The 5gδ level of He⁺ beside an antiproton at R = 40 bohr

An electron in ℝ³ has H = −½Δ − 2/r_A + 1/r_B in atomic units, with A and B fixed 40 apart. In ξ = (r_A+r_B)/40 and η = (r_B−r_A)/40, 5gδ has axial angular momentum m = 2, no node in ξ and 2 nodes in η. We enclose the 5gδ eigenvalue E.

Bounds are rounded outwards (lower ones down, upper ones up). Gaps and percentages come from the printed numbers, unless stated otherwise.

At R = 0 the level is the 5g state of charge 1, at −1/50. At large R, 5gδ becomes A's n = 5 parabolic state with n₁ = 0, n₂ = 2, at −2/25. The multipole series −2/25 + 1/R + 15/(2R²) estimates −0.0503, without proof.

With E = −(1/800)p², 2r_Ar_B(H−E) splits into
X = −∂(ξ²−1)∂ + 4/(ξ²−1) + p²(ξ²−1) − 40ξ on ξ > 1 and Y = −∂(1−η²)∂ + 4/(1−η²) + p²(1−η²) − 120η on |η| < 1.
Let α be X's lowest eigenvalue, and β Y's third. Both grow with p, and they cancel at the p of 5gδ. So any p and λ with α ≥ λ ≥ −β prove E ≥ −(1/800)p², and the reverse inequalities prove the reverse.

For a lower bound take p = 7.5 and λ = −5, and put ν = 40/2p = 8/3 and x = 15(ξ−1). Expand in Laguerre functions, f = x e^(−x/2) Σ cₖLₖ⁽²⁾(x), whose squared norms go as the binomials C(k+2,2). X is the diagonal 30(k+3/2) − ν(ν−1) − 40, plus D†D with D = x d/dx + x/2 − 5/3, minus 30/(x+30). D†D is a sum of squares that link neighbouring k. The last term is −1 plus more squares, since f²x/(x+30) is the minimum of (f−d)² + xd²/30 over a second series d with coefficients dₖ. Dropping the squares that reach k ≥ 2 can only lower X + 5. It leaves a diagonal tail ≥ 64.5 and this form, exact in the proof and rounded here:
4.556c₀² + 103.7c₁² + (0.6667c₀ + 3c₁)² + (c₀ − d₀)² + 3(c₁ − d₁)² + 0.1(d₀ − d₁)².
Gaussian elimination, here and below on the exact form, gives the pivots 1.10 (d₀), 5.09 (c₀), 3.09 (d₁), 112 (c₁). Each negative one counts an eigenvalue under λ, and with no negative pivot, α ≥ −5.

On series Σ (2l+1)uₗPₗ⁽²⁾(η) of associated Legendre functions, Y − 5 has the form Σ C(l+2,4)[(2l+1)(l²+l−125)uₗ² + 120(l+3)(uₗ−uₗ₊₁)² + 56.25(l+3)(l+4)(uₗ−uₗ₊₂)²/(2l+3)]. Dropping the squares that reach l ≥ 12 leaves a tail ≥ 31 and this symmetric 10×10 band matrix:
l | diagonal | to l+1 | to l+2 | pivot
2 | 246.1 | −600 | −241.1 | 246
3 | 1558 | −3600 | −1313 | 94.5
4 | 6562 | −12600 | −4295 | −179239
5 | 21841 | −33600 | −10904 | 31547
6 | 61590 | −75600 | −23625 | 29428
7 | 153154 | −151200 | −45860 | −105622
8 | 344881 | −277200 | −82066 | 787262
9 | 716703 | −475200 | −137893 | 694838
10 | 1.174×10⁶ | −772200 | – | 813625
11 | 1.025×10⁶ | – | – | 67012
With 2 negative pivots, β ≥ 5 and E ≥ −(1/800)(7.5)² ≥ −0.071.

For an upper bound keep every square, but set the coefficients with k ≥ 2 or l ≥ 12 to zero, which can only raise α and β. At p = 6.3, λ = −8.5 and ν = 200/63, X + 8.5 gives
−1.604c₀² + 70.79c₁² + (1.175c₀ + 3c₁)² + 3(0.1746c₁)² + (c₀ − d₀)² + 3(c₁ − d₁)² + 0.1190(d₀ − d₁)² + 0.4762d₁²,
which is about −0.10 at (d₀, c₀, d₁, c₁) = (1, 1, 0, 0), so α < −8.5. Y − 8.5 gives Σ C(l+2,4)[(2l+1)(l²+l−128.5)uₗ² + 120(l+3)(uₗ−uₗ₊₁)² + 39.69(l+3)(l+4)(uₗ−uₗ₊₂)²/(2l+3)]:
l | diagonal | to l+1 | to l+2 | pivot
2 | 157.6 | −600 | −170.1 | 158
3 | 1049 | −3600 | −926.1 | −1236
4 | 4753 | −12600 | −3031 | 19171
5 | 16897 | −33600 | −7694 | 12966
6 | 50186 | −75600 | −16670 | −45250
7 | 129828 | −151200 | −32359 | 330721
8 | 301270 | −277200 | −57906 | 266949
9 | 640661 | −475200 | −97297 | 325665
10 | 1.268×10⁶ | −772200 | – | 367835
11 | 2.367×10⁶ | – | – | −28306
With 3 negative pivots, β < 8.5 and E < −0.049.

Keeping N Laguerre and L Legendre terms, and tuning p, gives these bounds on E. The spreads are the distances between the two bounds on α, and on β, at the true p.
N | L | α spread | β spread | lower | upper | gap/(−E) | time
0 | 0 | – | – | −0.690 | none | – | 6 ms
2 | 4 | 7×10⁻⁵ | 146 | −0.379 | −0.008 | 720% | 10 ms
2 | 6 | 7×10⁻⁵ | 78 | −0.180 | −0.026 | 299% | 10 ms
2 | 8 | 7×10⁻⁵ | 28 | −0.1000 | −0.0425 | 112% | 10 ms
2 | 10 | 7×10⁻⁵ | 9 | −0.0619 | −0.0499 | 23% | 10 ms
2 | 12 | 7×10⁻⁵ | 0.7 | −0.05216 | −0.05142 | 1.4% | 8 ms
2 | 14 | 7×10⁻⁵ | 0.01 | −0.051535 | −0.051518 | 0.033% | 10 ms
2 | 16 | 7×10⁻⁵ | 0.0002 | −0.05152077 | −0.05152051 | 0.00050% | 8 ms
3 | 18 | 1×10⁻⁷ | 9×10⁻⁷ | −0.0515205445 | −0.0515205433 | 2.3×10⁻⁶% | 10 ms
The first row, with no squares, solves 6p + 20/p − 400/p² = 141. With long cuts but one whole group of squares omitted, the bound is −0.151 without 120(1−η) (193% too low), −0.124 without p²(1−η²) (141% too low), −0.0527 without D†D (2.3% too low) and −0.05164 without the differences of the dₖ (0.23% too low). The estimate −0.0503 was 2.4% too high.

Uncertified, the eigenfunctions of X and Y for 5gδ have ⟨ξ⟩ = 1.253, ⟨ξ²⟩ = 1.590, ⟨η⟩ = 0.606 and ⟨η²⟩ = 0.430. So ⟨1/r_A⟩ = (1/20)(1.253 + 0.606)/(1.590 − 0.430) = 0.0801, ⟨1/r_B⟩ = (1/20)(1.253 − 0.606)/(1.590 − 0.430) = 0.0279. Their unrounded values give ⟨−½Δ⟩ = 0.0808 and, by the virial theorem, dE/dR = −0.00073.

Changing the number of ξ nodes from 0, cuts that reach a gap of 0.01% before rounding give:
level | ξ, η nodes | p | N | L | E
5gδ | 0, 2 | 6.4 | 2 | 15 | [−0.051523, −0.051520]
6gδ | 1, 2 | 5.0 | 3 | 14 | [−0.031319, −0.031316]
7gδ | 2, 2 | 4.1 | 4 | 14 | [−0.020607, −0.020606]
8gδ | 3, 2 | 3.4 | 5 | 14 | [−0.014444, −0.014442]
9gδ | 4, 2 | 2.9 | 7 | 13 | [−0.010635, −0.010633]
Written as −1/(2(n−δ)²), their midpoints have the quantum defects δ ≈ 1.885, 2.004, 2.074, 2.116 and 2.143.